The spin of five strongly repelling electrons on an open sawtooth chain of 4 triangles

The nine sites have one orbital each, and the 12 bonds are 1–2–3–4–5, 1–6, 2–6, 2–7, 3–7, 3–8, 4–8, 4–9 and 5–9. The Hamiltonian is H = −t Σ hᵢⱼ + U Σ nᵢ↑nᵢ↓, where hᵢⱼ = Σσ (c†ᵢσ cⱼσ + h.c.) hops along a bond. Here t = 1, so energies are in units of t.

This finite Hubbard model holds five electrons, and E(S) is its lowest energy with total spin S. Which spin does the ground state have at large U, and from which U on can that be proved?

Each U that suffices for the proof is rounded up, as are bounds marked ≤. Ratios come from the printed numbers.

The one-electron levels are −2.9474, −2.1701, −1.1593, −0.3111, 1 (twice), 1.2859, 1.4812 and 1.8208. The fully polarized state fills the lowest five, for an energy of −5.5879 at any U. Let T be the hopping, P project on states with no doubly occupied site, and Q = 1 − P. At U = ∞ only PTP is left.

S | multiplets in P | in Q | lowest of T | lowest of PTP
1/2 | 630 | 1260 | −11.3943 | −6.8484
3/2 | 504 | 504 | −9.5353 | −6.5121
5/2 | 126 | 0 | −5.5879 | −5.5879

The doublet wins at U = ∞, and since that state feels no repulsion, its energy E* ≈ −6.8484 is an upper bound at every U. For another spin, let γ be the height of PTP above E*, and κ the depth of T below E*, so that Q(H − E*)Q ≥ U − κ. With B = QTP, the Schur complement shows that this spin lies above E* once U > κ + ‖B(PTP − E*)⁻¹B†‖, and more crudely once U > κ + ‖B‖²/γ. For S = 3/2 the crude value is about 2.6869 + 14.05/0.3363. Keeping all of QHQ gives the exact U at which the spin passes E*. Each value is rounded up and verified (0.9 s in all), and covers every larger U. S = 5/2 has no states in Q, and stays above E*.

S | κ | γ | ‖B‖² | U that suffices: crude | with the resolvent | with all of QHQ
3/2 | 2.6869 | 0.3363 | 14.05 | 44.5 | 40.6 | 35.7

So the ground state is a doublet for every U ≥ 35.7. The crude test asks for 1.25 times that, and the resolvent for 1.14 times. The doublet's own energy is lower at finite U, and an upper bound found at one U holds for all smaller U. Using it in place of E* extends the proof a step at a time.

from U | E(1/2) ≤ | first other spin to reach it | proved down to U
35.7 | −7.3486 | 3/2 | 12.8
12.8 | −8.0883 | 3/2 | 5.09
5.09 | −9.1832 | 3/2 | 0.86
0.86 | −10.8439 | none | 0

Together these prove S = 1/2 for all U ≥ 0. Uncertified values of E(S) − E*, for the spins that depend on U, are:

U | S = 1/2 | S = 3/2
1 | −3.915 | −2.282
2 | −3.400 | −1.947
5 | −2.358 | −1.255
10 | −1.503 | −0.678
20 | −0.850 | −0.236
50 | −0.363 | 0.093
100 | −0.185 | 0.212

Other electron numbers N < 9 go the same way, where no spin has over 2600 multiplets.

N | E* | other S | κ | γ | ‖B‖² | U with the resolvent | with all of QHQ
2 | −5.1931 (S = 0) | 1 | −0.0756 | 0.0756 | 0.00 | 0 | 0
3 | −6.5356 (S = 1/2) | 3/2 | −0.2588 | 0.2588 | 0.00 | 0 | 0
4 | −7.1347 (S = 0) | 1 | 2.0895 | 0.1627 | 13.95 | 60.2 | 54.9
4 | the same | 2 | −0.5468 | 0.5468 | 0.00 | 0 | 0